Density-matrix bounds for HBSH as the B–S bond stretches, (7e, 6o)

The model geometry is planar Cs, with these bond lengths in Å: B–S 1.75; B–H1 1.20; S–H2 1.36. Angles: H1–B–S 124°, H2–S–B 99°. Dihedral: H1–B–S–H2 180°. From there B–S is set to r = 1.5, 1.75, 2.1, 2.5, 3, 3.5 and 4.4 Å, the pieces moving rigidly. At each point H is the Coulomb Hamiltonian of 7 electrons in the 6 natural orbitals of a ²A′ CASSCF/cc-pVDZ solution, with 8 inner orbitals (7 a′, 1 a″) kept full. This finite model is defined by its integrals in double precision, and its lower bounds say nothing about the continuum.

Orbitals at 1.75 Å (Cs labels; main atomic weights; outer means beyond the valence shells):
1 (a′): mixed; S 3s 48%, S 3p 28%
2 (a″): π(B–S); S 3p 86%, B 2p 14%
3 (a′): σ(B–S); S 3p 69%, B 2p 11%
4 (a′): on B; B 2p 70%, B 2s 24%
5 (a″): partly outer
6 (a′): σ*(B–S); S 3p 27%, B 2p 24%, non-valence 32%

E(r) is H's lowest doublet eigenvalue, in millihartree (mEh) from −423.337 hartree. The correlation energy will mean its depth below Φ, the high-spin determinant of these orbitals with most weight in that state. How do the lower bounds hold up along this path, and what do they prove about its shape?

Energy bounds are rounded outwards (lower ones down, upper ones up). The gaps and percentages that follow come from the printed numbers, and are rounded up where marked ≤.

⟨H⟩ is linear in the one- and two-electron density matrices (the moments), so its minimum under conditions that every state obeys is a lower bound, here certified in interval arithmetic. The minimizing moments are called the optimum. With annihilators a, occupations n = a†a and their total N, ⟨B†B⟩ ≥ 0 for any linear combination B of monomials aa (D), a†a† (Q) or a†a (G). For aaa (T1) or a†aa (T2), the three-electron terms cancel in ⟨B†B + BB†⟩ ≥ 0. With S_z = S = 1/2, the sum rules are ⟨X(N↑ − 4)⟩ = ⟨X(N↓ − 3)⟩ = ⟨XS₊⟩ = 0 for X = 1 or a†a.

Full CI gives the trial state Ψ (²A′), which is numerically exact, so the gaps below are the lower bounds' own slack.
r | natural occupations | weight of Φ | correlation energy | E ≤
1.5 Å | 2.00 1.98 1.98 1.00 0.03 0.02 | 0.98 | 35.8 | 19.508
1.75 Å | 2.00 1.98 1.97 1.00 0.03 0.02 | 0.97 | 35.7 | −35.707
2.1 Å | 2.00 1.98 1.96 1.00 0.03 0.02 | 0.97 | 36.9 | −8.616
2.5 Å | 2.00 1.99 1.93 1.00 0.07 0.02 | 0.95 | 41.6 | 45.124
3 Å | 1.99 1.99 1.83 1.01 0.17 0.01 | 0.86 | 59.9 | 87.316
3.5 Å | 1.99 1.99 1.90 1.01 0.10 0.01 | 0.94 | 34.0 | 93.501
4.4 Å | 1.99 1.99 1.90 1.00 0.10 0.01 | 0.94 | 33.7 | 93.827

Lower bounds, with each gap as a share of the correlation energy:
r | DQ | DQG | DQG+T1 | DQG+T1+T2
1.5 Å | −76.0 (267%) | 17.29 (6.2%) | 18.851 (1.8%) | 19.472 (0.10%)
1.75 Å | −129.5 (263%) | −37.72 (5.6%) | −36.399 (1.9%) | −35.750 (0.12%)
2.1 Å | −96.0 (237%) | −10.358 (4.7%) | −9.369 (2.0%) | −8.652 (0.098%)
2.5 Å | −25.6 (170%) | 42.97 (5.2%) | 44.348 (1.9%) | 45.106 (0.043%)
3 Å | 10.5 (128%) | 84.16 (5.3%) | 86.325 (1.7%) | 87.289 (0.045%)
3.5 Å | 37.7 (164%) | 92.310 (3.5%) | 93.292 (0.61%) | 93.496 (0.015%)
4.4 Å | 18.1 (225%) | 93.053 (2.3%) | 93.766 (0.18%) | 93.826 (≤ 0.0030%)
mean seconds | 0.08 | 0.1 | 0.3 | 1.9

Next is the DQG optimum, uncertified. An eigenvalue is the least value of a condition's mean square over B with coefficients of norm 1 (– if above −10⁻⁵).
r | DQG gap | largest difference from Ψ's occupations | T1 eigenvalue | T2 eigenvalue | gap closed by T1
1.5 Å | 2.218 | 0.0023 | −0.0028 | −0.0047 | 70%
1.75 Å | 2.013 | 0.0026 | −0.0030 | −0.0043 | 66%
2.1 Å | 1.742 | 0.0031 | −0.0027 | −0.0044 | 57%
2.5 Å | 2.154 | 0.0044 | −0.0028 | −0.0043 | 64%
3 Å | 3.156 | 0.013 | −0.0027 | −0.0043 | 69%
3.5 Å | 1.191 | 0.038 | −0.0022 | −0.0039 | 82%
4.4 Å | 0.774 | 0.067 | −0.0032 | −0.0075 | 92%

At 1.75 Å, Ψ has the leading weights |222100⟩ 0.974, |211111⟩ 0.0082, |202120⟩ 0.0049 (digits are occupations of that point's natural orbitals, in order). The DQG optimum violates T2, for example on orbitals 2 [π(B–S)], 3 [σ(B–S)], 5 [partly outer] and 6 [σ*(B–S)]. Take B₁ = a†₅↑a₅↓a₃↑ and B₂ = a†₆↓a₅↓a₂↓ (braces are anticommutators).
rounded mean of | Ψ | DQG
{B₁†, B₁} = n₃↑(1−n₅↑)n₅↓ + (1−n₃↑)n₅↑(1−n₅↓) = n₅↑ − n₃↑n₅↑ + n₃↑n₅↓ − n₅↑n₅↓ | 0.0057 | 0.0049
{B₂†, B₂} = n₂↓n₅↓(1−n₆↓) + (1−n₂↓)(1−n₅↓)n₆↓ | 0.0037 | 0.0017
{B₁†, B₂} = −[n₅↓ + (1−n₅↓)]a†₃↑a†₆↓a₅↑a₂↓ = −a†₃↑a†₆↓a₅↑a₂↓ | 0.0036 | 0.0047
In the last column the cross term's size exceeds the Cauchy–Schwarz limit √(0.0049×0.0017) = 0.0029. For B = B₁ − B₂, ⟨B†B + BB†⟩ = 0.0049 + 0.0017 − 2×0.0047 = −0.0028, against 0.0022 in Ψ. Alone, this 2×2 block gives E ≥ −37.649, closing 3.5% of the gap.

That optimum also violates T1, for example on orbitals 2 [π(B–S)], 3 [σ(B–S)] and 5 [partly outer]. Take B₁ = a₅↓a₃↓a₃↑ and B₂ = a₅↓a₂↓a₂↑.
rounded mean of | Ψ | DQG
{B₁†, B₁} = n₃↑n₃↓n₅↓ + (1−n₃↑)(1−n₃↓)(1−n₅↓) = 1 − n₃↑ − n₃↓ − n₅↓ + n₃↑n₃↓ + n₃↑n₅↓ + n₃↓n₅↓ | 0.0104 | 0.0093
{B₂†, B₂} = n₂↑n₂↓n₅↓ + (1−n₂↑)(1−n₂↓)(1−n₅↓) | 0.0035 | 0.0017
{B₁†, B₂} = [n₅↓ + (1−n₅↓)]a†₃↑a†₃↓a₂↓a₂↑ = a†₃↑a†₃↓a₂↓a₂↑ | 0.0052 | 0.0056
In the last column the cross term's size exceeds the Cauchy–Schwarz limit √(0.0093×0.0017) = 0.0040. For B = B₁ − 2B₂, ⟨B†B + BB†⟩ = 0.0093 + 4×0.0017 − 4×0.0056 = −0.0063, against 0.0036 in Ψ. Alone, this 2×2 block gives E ≥ −37.685, closing 1.7% of the gap.

At 3 Å, where the DQG gap is largest in mEh, Ψ has the leading weights |222100⟩ 0.861, |221110⟩ 0.092, |220120⟩ 0.032. The DQG optimum violates T1, for example on orbitals 1 [S 3s], 2 [S 3pπ] and 6 [outer S d]. For B = a₆↓a₂↓a₁↓, {B†, B} = n₁↓n₂↓n₆↓ + (1−n₁↓)(1−n₂↓)(1−n₆↓) = 1 − n₁↓ − n₂↓ − n₆↓ + n₁↓n₂↓ + n₁↓n₆↓ + n₂↓n₆↓ has the mean 0.0002 in Ψ, but −0.0019 in that optimum. Alone, this inequality gives E ≥ 84.41, closing 7.9% of the gap.

That optimum also violates T2, for example on orbitals 2 [S 3pπ] and 6 [outer S d]. For B = a†₆↑a₆↓a₂↓, {B†, B} = n₂↓(1−n₆↑)n₆↓ + (1−n₂↓)n₆↑(1−n₆↓) = n₆↑ − n₂↓n₆↑ + n₂↓n₆↓ − n₆↑n₆↓ has the mean 0.0008 in Ψ, but −0.0013 in that optimum. Alone, this inequality gives E ≥ 84.24, closing 2.5% of the gap.

At 4.4 Å, Ψ has the leading weights |222100⟩ 0.945, |220120⟩ 0.048, |112201⟩ 0.0047. The DQG optimum violates T1, for example on orbitals 1 [S 3s], 3 [on B] and 5 [B 2p]. Take B₁ = a₃↓a₃↑a₁↓ and B₂ = a₅↓a₅↑a₁↓.
rounded mean of | Ψ | DQG
{B₁†, B₁} = n₁↓n₃↑n₃↓ + (1−n₁↓)(1−n₃↑)(1−n₃↓) = 1 − n₁↓ − n₃↑ − n₃↓ + n₁↓n₃↑ + n₁↓n₃↓ + n₃↑n₃↓ | 0.9477 | 0.9524
{B₂†, B₂} = n₁↓n₅↑n₅↓ + (1−n₁↓)(1−n₅↑)(1−n₅↓) | 0.0521 | 0.0445
{B₁†, B₂} = [n₁↓ + (1−n₁↓)]a†₃↑a†₃↓a₅↓a₅↑ = a†₃↑a†₃↓a₅↓a₅↑ | −0.2135 | −0.2130
In the last column the cross term's size exceeds the Cauchy–Schwarz limit √(0.9524×0.0445) = 0.2059. For B = B₁ + 4B₂, ⟨B†B + BB†⟩ = 0.9524 + 16×0.0445 − 8×0.2130 = −0.0396, against 0.0733 in Ψ. Alone, this 2×2 block gains next to nothing.

One point's lower bound and another's upper bound enclose E(4.4 Å) − E(1.75 Å), which the trial energies put at 129.534.
conditions | at least | at most | width over that
DQG | 93.053 − (−35.707) = 128.76 | 93.827 − (−37.72) = 131.547 | 2.2%
DQG+T1 | 93.766 − (−35.707) = 129.473 | 93.827 − (−36.399) = 130.226 | 0.58%
DQG+T1+T2 | 93.826 − (−35.707) = 129.533 | 93.827 − (−35.750) = 129.577 | 0.034%
DQG proves that 1.75 Å is the lowest of these points in this orbital space, whereas DQ cannot rule out 1.5 Å or 2.1 Å.